The ground-state spin of spins 5/2 on a triangular prism

All 6 sites have spin s = 5/2. H = Σ J Sᵢ·Sⱼ over 9 bonds:
J = 2 on 1–2, 1–3, 2–3, 4–5, 4–6, 5–6
J = 1 on 1–4, 2–5, 3–6
Without diagonalizing, which total spin from 0 to 15 has the least energy E(S)? M is the total Sᶻ.

Bounds are rounded outwards (lower ones down, upper ones up). Differences and the percentage come from the printed bounds.

Lieb–Mattis fails on the loop 1–2–3–1, with its 3 antiferromagnetic bonds. A best collinear state turns 2, 3, 4 down and frustrates 2–3, 5–6, for an energy −93.75 + 2×25 = −43.75 and |M| = 0.

S(A) sums the spins on the sites A, and a ⊗ b → c gives the sizes of two spins and of their sum. In a coupled state Sᵢ acts as gᵢS(A) (projection theorem), with g = 1 at first. Joining A to B adds the energy K times the product S(A)·S(B), where K = Σ J gᵢgⱼ over the bonds between them:
  S₁ with S₂, 5/2 ⊗ 5/2 → 3: product (12 − 8.75 − 8.75)/2 = −2.75, K = 2, energy −5.5; g scales by 1/2 and 1/2.
  S(1,2) with S₆, 3 ⊗ 5/2 → 11/2: product (35.75 − 12 − 8.75)/2 = 7.5, K = 0, energy 0; g scales by (12 + 7.5)/35.75 = 6/11 and 5/11.
  S(1,2,6) with S₃, 11/2 ⊗ 5/2 → 3: product (12 − 35.75 − 8.75)/2 = −16.25, K = 2×2×(3/11) + 1×(5/11) = 17/11, energy −1105/44; g scales by (35.75 − 16.25)/12 = 13/8 and −5/8.
  S(1,2,3,6) with S₅, 3 ⊗ 5/2 → 5/2: product (8.75 − 12 − 8.75)/2 = −6, K = 1×(39/88) + 2×(65/88) = 169/88, energy −507/44; g scales by (12 − 6)/8.75 = 24/35 and 11/35.
  S(1,2,3,5,6) with S₄, 5/2 ⊗ 5/2 → 0: product (0 − 8.75 − 8.75)/2 = −8.75, K = 1×(117/385) + 2×(11/35) + 2×(39/77) = 107/55, energy −749/44.
So min E ≤ −5.5 − 1105/44 − 507/44 − 749/44 = −2603/44, with S = 0. A matrix-product state certifies E(0) ≤ −68.267. Any sector with a lower bound above that is out.

Split H − 4M into solvable pieces, whose minima add up to a lower bound. M′ is a piece's own M:
  S₁·S₄ − M′ is least at 5/2 ⊗ 5/2 → 0: −8.75 − 1×0 = −8.75; likewise S₂·S₅ and S₃·S₆
  S(1,2,3)² − 3M′ is least at spin 1/2: 0.75 − 3×(1/2) = −0.75; likewise S(4,5,6)²
The pieces' fields total 3 + 1 = 4 on every site. Subtract the squares' s(s+1) terms, 52.5. The sum is −3×8.75 − 2×0.75 − 52.5 = −80.25, so at M = S, E(S) ≥ −80.25 + 4S. That reaches −68.267 at S ≈ 2.996, and excludes S ≥ 3.

A moment bound minimizes ⟨H⟩ requiring only ⟨O†O⟩ ≥ 0 for spin polynomials O of a given degree (at degree 3, scalars and vectors on connected sites), and that S² acts as S(S+1) in the moments used. Optimality adds two facts about a sector's lowest state: ⟨[H, Sᵢ·Sⱼ×Sₖ]⟩ = 0, and ⟨[O, [H, O]]⟩ ≥ 0 for O = Σ c Sᵢ·Sⱼ. Certified bounds on E(S) (costs are for S = 0), with a dash where one wasn't run:
S | multiplets | degree 1 (3 moments, <0.1 s) ≥ | degree 2 (20, <0.1 s) ≥ | + optimality (20, <0.1 s) ≥ | + degree 3 (79, 0.4 s) ≥ | trial ≤
0 | 111 | −78.751 | −69.744 | −69.268 | −68.276 | −68.267
1 | 315 | −77.417 | −68.392 | −67.894 | −66.932 | −66.786
2 | 475 | −74.751 | −65.645 | – | – | –
3 | 575 | −70.751 | −61.500 | – | – | –
The spins not listed are already excluded.

Degree 1 removes none; degree 2 removes S = 2; optimality removes S = 1. E(0) is enclosed to 0.009 (0.013% of 68.267). So the ground state has S = 0, as the collinear state suggests. The lowest level of another spin lies between −66.932 + 68.267 = 1.335 and −66.786 + 68.276 = 1.49 higher.

Uncertified, symmetrized ⟨Sᵢ·Sⱼ⟩ at S = 0 in the last relaxation (trial state in brackets), for one bond of each symmetry class: −3.95 (−3.95) on 1–2, −6.95 (−6.97) on 1–4.